A bulk donor with Rashba coupling, in an in-plane Zeeman field

In effective atomic units, H = ½p² + 0.6(σ_xp_y − σ_yp_x) − σ_x − 1/r, with Pauli matrices σ. Enclose E, the lowest level with even parity under x → −x combined with σ_x and odd parity in z, in the 3D continuum.

Bounds are rounded outwards (lower ones down, upper ones up). Gaps and percentages come from the printed numbers.

Without the attraction, H₀ has the lowest band ½p² − √((0.6p_y − 1)² + (0.6p_x)²). At its minimum the spin lies along the field, and the energy is E₀ = −0.6²/2 − 1 = −1.18. Below, a label (m, spin) stands for its normalized projection on the mirror sector.

Absorbing the coupling into a matrix gauge field costs at most (0.36 + 0.36)/2, so the diamagnetic inequality in z > 0 gives E ≥ −0.125 − 0.36 − 1 = −1.485. Giving 0.225p² to the attraction puts its lowest level in this sector, n = 2, at −0.125/0.45. Then the band of H₀ − 0.225p² starts at −0.6²/1.1 − 1 = −73/55. Together, E ≥ −1.6051. From above, the trial function r e^(−λr) with nℓ, m, spin = 2p, 0, ↑ has ⟨H⟩ = 0.5λ² − 0.5λ − 1, and λ = 0.5 gives E ≤ −1.125.

To prove E ≥ ε, show that H − ε has no negative eigenvalue. For a share t of the kinetic energy, write H − ε = [t(p² + λ²)/2 − 1/r] + W. The bracket is diagonal in the Sturmians, which are Coulomb functions with the common exponent λ and ⟨1/r⟩ = 1. Its entries are tλn − 1, with n = radial nodes + ℓ + 1, so only the first few are negative. If W ≥ 0, then W ≥ WP(PWP)⁻¹PW for any projector P (Aronszajn), and with P on a few Sturmians that leaves a finite matrix. For one function φ, with w = ⟨s, Wφ⟩ on each Sturmian s, the determinant changes sign, so that one negative eigenvalue is lifted, if ⟨φ, Wφ⟩ + Σw²/(tλn − 1) < 0. Sturmians left out of a table have w = 0.

Take t = 0.38, λ = 1 and ε = −1.5. Then the band of H₀ − 0.19p² starts at −0.6²/1.24 − 1 = −40/31. That is at least ε + tλ²/2 = −1.31, so W ≥ 0. For the single Sturmian φ with nℓ, m, spin = 2p, 0, ↑,
  Wφ = [1.24/r + 1 + 0.6(σ_xp_y − σ_yp_x) − σ_x]φ.
The table has each operator's element between s and φ at λ = 1. By scaling, w is their sum with the weights 1, 0.6 and −1, plus 1.24 for s = φ.
s (nℓ, m, spin) | overlap | σ_xp_y − σ_yp_x | σ_x | w | tλn − 1 | w²/(tλn − 1)
2p, 0, ↑ | 2 | 0 | 2 | 1.240 | −0.24 | −6.407
3p, 0, ↑ | −1 | 0 | −1 | 0 | 0.14 | 0
3d, 1, ↓ | 0 | −√2 | 0 | −0.8485 | 0.14 | 5.143
The last column and ⟨φ, Wφ⟩ = 1.240 add up to −0.024 < 0. That lifts the bracket's only negative entry, so E ≥ −1.5.

Now P takes all Sturmians with n ≤ N. The upper bound is Rayleigh–Ritz's in the same shells, with its own λ, and both are checked in interval arithmetic.
N | functions | λ | t | lower | upper | gap/binding | seconds, given λ
2 | 1 | 0.95 | 0.4 | −1.50 | −1.12 | 2.9 | 0.009
3 | 4 | 0.95 | 0.32 | −1.410 | −1.236 | 1.3 | 0.01
4 | 10 | 0.95 | 0.26 | −1.364 | −1.282 | 0.62 | 0.009
6 | 35 | 0.8 | 0.25 | −1.3220 | −1.3077 | 0.11 | 0.01
8 | 84 | 0.8 | 0.239 | −1.31304 | −1.31161 | 0.011 | 0.03
11 | 220 | 0.8 | 0.23 | −1.312183 | −1.312144 | 3.0e-4 | 0.07
15 | 560 | 0.8 | 0.23 | −1.31216093 | −1.31216071 | 1.7e-6 | 0.5
The binding energy obeys 0.13216071 ≤ E₀ − E ≤ 0.13216093, and relative gaps use its lower end. The earlier lower bounds fall short of the best upper one by 131% (diamagnetic inequality), 222% (shared kinetic energy) and 142% (one-function projection).

Perturbation theory from −1/8 adds −1 at first order, and −0.36 (ℓ = 2) at second order. Its total, −1.485, is below the best lower bound by 131% of the binding energy.

Keeping only the lowest angular momenta, at N = 11 and the same λ, with t searched afresh:
max ℓ | its weight in ψ at N = 15 (uncertified) | lower | upper
1 | 0.2731 | −1.51 | −1.12
2 | 0.3385 | −1.405 | −1.239
3 | 0.2191 | −1.361 | −1.284
4 | 0.1049 | −1.335 | −1.301
5 | 0.0421 | −1.3207 | −1.3084

The best Ritz function's moments (uncertified), with the first trial's in brackets, are ⟨1/r⟩ ≈ 0.264 (0.250), ⟨r⟩ ≈ 4.74 (5.00), ⟨σ_xp_y − σ_yp_x⟩ ≈ −0.621 (0) and ⟨σ_x⟩ ≈ 0.994 (1.00).

Other levels, bounded the same way:
sector | level | lower | upper | level − E ≥ | ≤
even mirror parity, even in z | 1 | −1.71677 | −1.71676 | −0.40461 | −0.40459
odd mirror parity, even in z | 1 | −1.33168 | −1.33167 | −0.01952 | −0.01950
odd mirror parity, odd in z | 1 | −1.2446 | −1.2427 | 0.0675 | 0.0695

The sector's lowest level of H + gσ_x is concave in g, and its slope is the mean ⟨σ_x⟩. So the chords between lower bounds at ±g and E ≤ −1.31216071 enclose that mean.
g | lower at g | lower at −g | mean ≥ | ≤
0.3 | −1.01446002 | −1.61076809 | 0.9923 | 0.9954
0.03 | −1.28233863 | −1.34199173 | 0.99406 | 0.99437
0.003 | −1.30917831 | −1.31514364 | 0.99413 | 0.99431